Rydberg blockade on a 27-site patch of the kagome lattice, at detuning Δ = 1

27 atoms sit on a triangular grid of spacing 1 (dots are empty):
   .   .   1   .   .   .
 .   2   3   4   5   6   .
   .   7   .   8   .   9
10  11  12  13  14  15   .
  16   .  17   .  18   .
 .  19  20  21  22  23  24
   .  25   .   .   .  26
 .   .  27   .   .   .   .
A radius of 1.9 blockades 75 pairs. No such pair may be doubly excited. In units of half the Rabi frequency, H = −Σ σˣᵢ − Δk on the allowed configurations, where k counts excited atoms and Δ = 1. Bound the lowest energy E₀.

Bounds, including those on Hψ/ψ, ⟨k⟩ and the cliques' levels, are rounded outwards (lower ones down, upper ones up). Widths come from the printed bounds.

Keeping the blockade only inside the cliques {1,3,4}, {2}, {5,9,14}, {6,8,15}, {7,10}, {11,16,19}, {12,13,17}, {18,21,22}, {20,25,27}, {23,24,26} enlarges the space, which can only lower the energy. Each clique is then a superatom whose drive grows as √size, with lowest level −(1 + √(1 + 4×3))/2 > −2.303, −(1 + √(1 + 4×2))/2 = −2 and −(1 + √(1 + 4×1))/2 > −1.619, so E₀ ≥ −8×2.303 − 2 − 1.619 = −22.043.

Off-diagonal elements are ≤ 0, so E₀ ≥ min Hψ/ψ for any ψ > 0 (Barta). The N(k) configurations with k excitations leave at most F(k) atoms free to be excited. Take ψ = 0.83ᵏ. Then Hψ/ψ (last column) is lowest for an excited set that leaves the most free:
k | N | such a set | its free atoms | F | −k/0.83 − k − 0.83F ≥
0 | 1 | {} | {1…27} | 27 | −22.41
1 | 27 | {27} | {1…19,21,22,23,24,26} | 24 | −22.13
2 | 276 | {2,10} | {4,5,6,8,9,12,13,14,15,17…27} | 20 | −21.01
3 | 1381 | {10,19,27} | {1…6,8,9,12,13,14,15,18,21,22,23,24,26} | 18 | −21.56
4 | 3657 | {2,10,19,27} | {4,5,6,8,9,12,13,14,15,18,21,22,23,24,26} | 15 | −21.27
5 | 5216 | {2,10,12,19,27} | {4,5,6,9,14,15,18,21,22,23,24,26} | 12 | −20.99
6 | 3976 | {2,4,10,12,19,27} | {6,9,14,15,18,21,22,23,24,26} | 10 | −21.53
7 | 1602 | {2,4,6,10,12,19,27} | {14,18,21,22,23,24,26} | 7 | −21.25
8 | 363 | {2,4,6,10,12,14,19,21} | {23,24,26,27} | 4 | −20.96
9 | 48 | {2,4,6,10,12,14,19,21,27} | {23,24,26} | 3 | −22.34
10 | 3 | {2,4,6,10,12,14,19,21,23,27} | {} | 0 | −22.05
So this ψ gives E₀ ≥ −22.41. From above, ψ = 0.85ᵏ weights the rows by N×0.7225ᵏ ≈ 1, 19.5, 144, 521, 996, 1027, 566, 165, 27.0, 2.58, 0.116. The unrounded weights give ⟨k⟩ ≥ 4.54827, so E₀ ≤ −(1 + 2/0.85)⟨k⟩ ≤ −15.25.

Now let ψ be any function of k. Barta gives E₀ ≥ −21.31 if every ratio r(k) = ψ(k+1)/ψ(k) has F(k)r(k) ≤ 21.31 − k − k/r(k−1). Rounding each down:
  r(0) = 21.31/27 → 0.789
  r(1) = (21.31 − 1 − 1/0.789)/24 → 0.793
  r(2) = (21.31 − 2 − 2/0.793)/20 → 0.839
  r(3) = (21.31 − 3 − 3/0.839)/18 → 0.818
  r(4) = (21.31 − 4 − 4/0.818)/15 → 0.828
  r(5) = (21.31 − 5 − 5/0.828)/12 → 0.855
  r(6) = (21.31 − 6 − 6/0.855)/10 → 0.829
  r(7) = (21.31 − 7 − 7/0.829)/7 → 0.838
  r(8) = (21.31 − 8 − 8/0.838)/4 → 0.94
  r(9) = (21.31 − 9 − 9/0.94)/3 → 0.911
and finally 21.31 − 10 − 10/0.911 ≈ 0.33 ≥ 0. This is a tridiagonal eigenproblem with squared off-diagonals (k+1)F(k) = 27, 48, 60, 72, 75, 72, 70, 56, 36, 30. Rayleigh's upper bound replaces F(k) by its mean (k+1)N(k+1)/N(k), giving 27, 2²×276/27 ≈ 40.9, 3²×1381/276 ≈ 45.0, 4²×3657/1381 ≈ 42.4, 5²×5216/3657 ≈ 35.7, 6²×3976/5216 ≈ 27.4, 7²×1602/3976 ≈ 19.7, 8²×363/1602 ≈ 14.5, 9²×48/363 ≈ 10.7, 10²×3/48 ≈ 6.25.

Barta's and Rayleigh's bounds, each optimized separately, with parameters counted after symmetry and widths relative to the 7.085 that driving provably gains below −10:
  ψ(k), from the two tridiagonal eigenvalues (10 parameters): [−21.3018, −15.4190], 83%
  a factor per excited atom (27 parameters, 0.2 s): [−20.9674, −17.0525], 55%
  × a function of k (36 parameters, 0.3 s): [−19.4718, −17.0565], 34%
  × a factor per free atom (62 parameters, 2 s): [−17.5606, −17.0815], 6.8%
  eigenvector (all 16,550 configurations): [−17.0851, −17.0850]

Eigenvectors also give E₀ ≥ −15.5025 at Δ = 0.75 and −18.8379 at 1.25. By concavity in Δ, the ground state's ⟨k⟩ lies between 4(17.085 − 15.5025) = 6.33 and 4(18.8379 − 17.085) = 7.0116.